A two-dimensional donor in a disc with a magnetic field: Temple and Lehmann bounds

In effective atomic units, H = ½(−i∇ + A)² − 2/r acts in the 2D continuum region r < 0.5, with ψ = 0 at r = 0.5. The vector potential A_φ = 4r describes a uniform field B = 8. States go as e^(imφ). Enclose E, the second level with m = −1. Levels are counted within that sector.

Bounds, including intermediate ones, are rounded outwards (lower ones down, upper ones up). Gaps and percentages come from the printed numbers.

If E < ρ ≤ E₃, the third level, then (H − E)(H − ρ) ≥ 0. That gives Temple's E ≥ ⟨H⟩ − variance/(ρ − ⟨H⟩) whenever ⟨H⟩ < ρ. Here ½(m/r + A_φ)² = 0.5/r² − 4 + 8r². The terms −4 + 8r² are at least −4. Removing the wall at r = 0.5 lowers every level, to the Coulomb level n = 1 + 5/2 = 7/2, so E₃ ≥ −2²/(2·3.5²) − 4 ≥ −4.164. A share 0.066 of the kinetic energy holds −2/r above its level n = 3/2, −(8/9)/0.066. The other 0.934 sees the empty cavity, whose third level exceeds 206.9, so E₃ ≥ 0.934·206.9 − (8/9)/0.066 − 4 ≥ 175.7. The tangent 2/r ≤ (7/32)/r² + 32/7 turns the empty cavity's Bessel order 1 into 3/4. That function's third positive zero exceeds 9.801, so E₃ ≥ 9.801²/0.5 − 32/7 − 4 ≥ 183.5. Rounding down, take ρ = 183.

Put r = ½x and write the radial function as r f(x). On 0 < x < 1,
  Hf = [−2x f″ − 6f′ − (4 + 4x − 2x³)f]/x.
The measure is x³ dx, and f needs f(1) = 0. The first four basis functions are
  f₁ = 1 − x,  Hf₁ = 2/x + 4x + 2x² − 2x³
  f₂ = x − x²,  Hf₂ = −6/x + 12 + 4x² + 2x³ − 2x⁴
  f₃ = x² − x³,  Hf₃ = −16 + 26x + 4x³ + 2x⁴ − 2x⁵
  f₄ = x³ − x⁴,  Hf₄ = −30x + 44x² + 4x⁴ + 2x⁵ − 2x⁶
i, j | ⟨fᵢ, fⱼ⟩ | ⟨fᵢ, Hfⱼ⟩ | ⟨Hfᵢ, Hfⱼ⟩
1, 1 | 1/60 | 131/420 | 1163/126
1, 2 | 1/105 | 64/315 | 2306/231
2, 2 | 1/168 | 223/1260 | 51523/3465
1, 3 | 1/168 | 181/1260 | 7361/693
2, 3 | 1/252 | 1007/6930 | 16662/1001
3, 3 | 1/360 | 259/1980 | 42841/2145
1, 4 | 1/252 | 743/6930 | 496394/45045
2, 4 | 1/360 | 412/3465 | 792697/45045
3, 4 | 1/495 | 20557/180180 | 991751/45045
4, 4 | 1/660 | 18803/180180 | 42997/1716

The 2×2 secular equation 27ε² − 2973ε + 44206 = 0 has roots 17.722 and 92.390 (rounded up), so E ≤ 92.390. Lehmann's vector, which maximizes the Temple bound, is near
  f = 4f₁ − 7f₂ = 4 − 11x + 7x²,
  Hf = 50/x − 84 + 16x − 20x² − 22x³ + 14x⁴,
with ⟨H⟩ = 5758/63 ≈ 91.40 and variance 4337. Subtracting 4337/91.6 ≈ 47.35 gives E ≥ 44.0.
The 3×3 secular equation ε³ − 330.182ε² + 25256.1ε − 347780 ≈ 0 has roots 17.607, 87.928 and 224.65 (rounded up), so E ≤ 87.928. Lehmann's vector is near
  f = 4f₁ − 11f₂ + 6f₃ = 4 − 15x + 17x² − 6x³,
  Hf = 74/x − 228 + 172x − 36x² − 6x³ + 34x⁴ − 12x⁵,
with ⟨H⟩ = 8774/99 ≈ 88.6 and variance 1488. Subtracting 1488/94.4 ≈ 15.8 gives E ≥ 72.8.
The 4×4 secular equation ε⁴ − 748.9231ε³ + 159521.1ε² − 1.036126e7 ε + 1.369426e8 ≈ 0 has roots 17.602, 84.650, 210.92 and 435.76 (rounded up), so E ≤ 84.650. Lehmann's vector is near
  f = 5f₁ + 3f₂ − 36f₃ + 25f₄ = 5 − 2x − 39x² + 61x³ − 25x⁴,
  Hf = −8/x + 612 − 1666x + 1122x² − 148x³ + 22x⁴ + 122x⁵ − 50x⁶,
with ⟨H⟩ = 2309646/27131 ≈ 85.13 and variance 107.5. Subtracting 107.5/97.87 ≈ 1.10 gives E ≥ 84.03.

More polynomials close the gap, which is given relative to Δ = E₃ − E ≈ 107:
functions | Ritz upper | Temple with Ritz's vector | Lehmann lower | gap/Δ | seconds
2 | 93 | 44 | 44 | 0.46 | 0.003
3 | 88 | 71 | 73 | 0.14 | 0.004
4 | 84.65 | 82.31 | 84.06 | 0.0055 | 0.005
5 | 84.53 | 84.09 | 84.36 | 0.0016 | 0.006
7 | 84.49297 | 84.49077 | 84.49204 | 8.7e-6 | 0.009
9 | 84.4929027 | 84.4928991 | 84.4929012 | 1.4e-8 | 0.01

The lower bound that each floor gives, with four functions (the last is min Hψ/ψ for a polynomial with two nodes):
floor | ρ | Lehmann
free atom | −4.164 | no bound
shared kinetic energy | 175.7 | 83.985
inverse-square tangent | 183.5 | 84.075
local energy | 191 | 84.152
At ρ = 183, raising the lower bound from 84.06 to 84.4929012 closes 73% of the 4-function gap.

Local-energy bounds on the lowest level at five values of m:
m | lower | upper
1 | 25.60 | 25.61
0 | −5.11 | −5.10
−1 | 17.60 | 17.61
−2 | 38.61 | 38.62
−3 | 64.04 | 64.05
So E lies above the lowest levels of m = 1, 0, −1, −2 and −3.